A local energy with a node for a linear-plus-quadratic potential in four dimensions

(a) A particle in four dimensions has H = −∇² + V with V = r²/4 + r (ħ²/2m = 1). E₀ < E₁ < … are its levels among radial states. Bound the excited level E₁.
(b) As in (a), with V = r²/2 + r.
(c) As in (a), with V = r² + r.

Bounds are rounded outwards (lower ones down, upper ones up). Gaps and percentages come from the rounded numbers as printed.

(a) Here ∇²ψ = ψ″ + 3ψ′/r, with weight r³.

Let ξ = P exp(−∫W dr) have one node. States that vanish at ξ's node form a subspace of codimension one, on which Barta's argument works on each side, so E₁ ≥ inf U with U = Hξ/ξ = V + div W − W² + (2WP′ − ∇²P)/P and div W = W′ + 3W/r. W is chosen to cancel the pole, and primes mean d/dr.

Take P = r − 7/4 and W = 24r/49. Then
  2WP′ − ∇²P = 48r/49 − 3/r = (48/49 + 12/(7r))(r − 7/4)
  V + div W − W² = 97r²/9604 + r + 96/49
  U = 97r²/9604 + r + 144/49 + 12/(7r)
  r(U − 11/2) = 97r³/9604 + r² − 251r/98 + 12/7 = (63001/65856)(r − 336/251)² + 97r³/9604 + 2855r²/65856 ≥ 0
so E₁ ≥ 11/2 = 5.5.

Take P = r − 3/2 and W = r/2 + 1/4. Then
  2WP′ − ∇²P = r + 1/2 − 3/r = (1 + 2/r)(r − 3/2)
  V + div W − W² = 3r/4 + 31/16 + 3/(4r)
  U = 3r/4 + 47/16 + 11/(4r)
  r(U − 23/4) = 3r²/4 − 45r/16 + 11/4 = (3/4)(r − 15/8)² + 29/256 ≥ 0
so E₁ ≥ 23/4 = 5.75.

Upper bound. The eigenvalues of H on any two-dimensional subspace, its Ritz values, lie above E₀ and E₁ in turn. Take φ = r^(3/2) e^(−2r) and the orthogonal χ = (r − 7/4)φ. Matrix elements are taken as (g, Hh) = ∫(g′h′ + Vgh). Averaging over the normalized φ², ⟨rⁿ⁺¹⟩/⟨rⁿ⟩ = (n + 7)/4, so ⟨1/r²⟩ = 8/15, ⟨1/r⟩ = 2/3, ⟨r⟩ = 7/4, ⟨r²⟩ = 7/2, ⟨r³⟩ = 63/8 and ⟨r⁴⟩ = 315/16. Then
  (φ, Hφ) = ⟨r²/4 + r + 4 − 6/r + 9/(4r²)⟩ = 7/8 + 7/4 + 4 − 4 + 6/5 = 153/40
  (φ, Hχ) = ⟨r³/4 + 9r²/16 + 9r/4 − 15 + 57/(4r) − 63/(16r²)⟩ = 63/32 + 63/32 + 63/16 − 15 + 19/2 − 21/10 = 11/40
  (χ, Hχ) = ⟨r⁴/4 + r³/8 + 81r²/64 − 335r/16 + 93/2 − 63/(2r) + 441/(64r²)⟩ = 315/64 + 63/64 + 567/128 − 2345/64 + 93/2 − 21 + 147/40 = 1837/640
  ‖χ‖² = ⟨r² − 7r/2 + 49/16⟩ = 7/2 − 49/8 + 49/16 = 7/16
The Ritz values solve (E − 153/40)(E − 1837/280) = 121/700, so E₀ ≤ 727/140 − √((383/280)² + 121/700) < 3.77 and E₁ ≤ 727/140 + √((383/280)² + 121/700) < 6.63.

So 5.75 ≤ E₁ ≤ 6.63, a gap of 32% of the spacing E₁ − E₀ (2.71). Numerically (uncertified) E₁ ≈ 6.408. On the same scale the lower bounds 5.50 and 5.75 miss it by 34% and 24%, and the upper by 8.2%.

(b) Take P = r − 22/15 and W = 675r/968. Then
  2WP′ − ∇²P = 675r/484 − 3/r = (675/484 + 45/(22r))(r − 22/15)
  V + div W − W² = 12887r²/937024 + r + 675/242
  U = 12887r²/937024 + r + 2025/484 + 45/(22r)
  r(U − 1689/242) = 12887r³/937024 + r² − 123r/44 + 45/22 = (1681/1760)(r − 60/41)² + 12887r³/937024 + 79r²/1760 ≥ 0
so E₁ ≥ 1689/242 > 6.97.

Upper bound. Take φ = r² e^(−5r/2) and the orthogonal χ = (r − 8/5)φ. Averaging over the normalized φ², ⟨rⁿ⁺¹⟩/⟨rⁿ⟩ = (n + 8)/5, so ⟨1/r²⟩ = 25/42, ⟨1/r⟩ = 5/7, ⟨r⟩ = 8/5, ⟨r²⟩ = 72/25, ⟨r³⟩ = 144/25 and ⟨r⁴⟩ = 1584/125. Then
  (φ, Hφ) = ⟨r²/2 + r + 25/4 − 10/r + 4/r²⟩ = 36/25 + 8/5 + 25/4 − 50/7 + 50/21 = 9509/2100
  (φ, Hχ) = ⟨r³/2 + r²/5 + 93r/20 − 45/2 + 22/r − 32/(5r²)⟩ = 72/25 + 72/125 + 186/25 − 45/2 + 110/7 − 80/21 = 1579/5250
  (χ, Hχ) = ⟨r⁴/2 − 3r³/5 + 433r²/100 − 811r/25 + 65 − 224/(5r) + 256/(25r²)⟩ = 792/125 − 432/125 + 7794/625 − 6488/125 + 65 − 32 + 128/21 = 33359/13125
  ‖χ‖² = ⟨r² − 16r/5 + 64/25⟩ = 72/25 − 128/25 + 64/25 = 8/25
The Ritz values solve (E − 9509/2100)(E − 33359/4200) = 2493241/8820000, so E₀ ≤ 17459/2800 − √((14341/8400)² + 2493241/8820000) < 4.45 and E₁ ≤ 17459/2800 + √((14341/8400)² + 2493241/8820000) < 8.03.

So 6.97 ≤ E₁ ≤ 8.03, a gap of 31% of the spacing E₁ − E₀ (3.43). Numerically (uncertified) E₁ ≈ 7.737. On the same scale the lower bound misses it by 22%, and the upper by 8.5%.

(c) Take P = r − 5/4 and W = 24r/25. Then
  2WP′ − ∇²P = 48r/25 − 3/r = (48/25 + 12/(5r))(r − 5/4)
  V + div W − W² = 49r²/625 + r + 96/25
  U = 49r²/625 + r + 144/25 + 12/(5r)
  r(U − 891/100) = 49r³/625 + r² − 63r/20 + 12/5 = (r − 3/2)²(49r/625 + 1307/1250) + (237/1250)(r − 1/2)² ≥ 0
so E₁ ≥ 891/100 = 8.91.

Upper bound. Take φ = r² e^(−3r) and the orthogonal χ = (r − 4/3)φ. Averaging over the normalized φ², ⟨rⁿ⁺¹⟩/⟨rⁿ⟩ = (n + 8)/6, so ⟨1/r²⟩ = 6/7, ⟨1/r⟩ = 6/7, ⟨r⟩ = 4/3, ⟨r²⟩ = 2, ⟨r³⟩ = 10/3 and ⟨r⁴⟩ = 55/9. Then
  (φ, Hφ) = ⟨r² + r + 9 − 12/r + 4/r²⟩ = 2 + 4/3 + 9 − 72/7 + 24/7 = 115/21
  (φ, Hχ) = ⟨r³ − r²/3 + 23r/3 − 27 + 22/r − 16/(3r²)⟩ = 10/3 − 2/3 + 92/9 − 27 + 132/7 − 32/7 = 11/63
  (χ, Hχ) = ⟨r⁴ − 5r³/3 + 73r²/9 − 362r/9 + 65 − 112/(3r) + 64/(9r²)⟩ = 55/9 − 50/9 + 146/9 − 1448/27 + 65 − 32 + 128/21 = 424/189
  ‖χ‖² = ⟨r² − 8r/3 + 16/9⟩ = 2 − 32/9 + 16/9 = 2/9
The Ritz values solve (E − 115/21)(E − 212/21) = 121/882, so E₀ ≤ 109/14 − √((97/42)² + 121/882) < 5.45 and E₁ ≤ 109/14 + √((97/42)² + 121/882) < 10.13.

So 8.91 ≤ E₁ ≤ 10.13, a gap of 27% of the spacing E₁ − E₀ (4.50). Numerically (uncertified) E₁ ≈ 9.779. On the same scale the lower bound misses it by 19%, and the upper by 7.8%.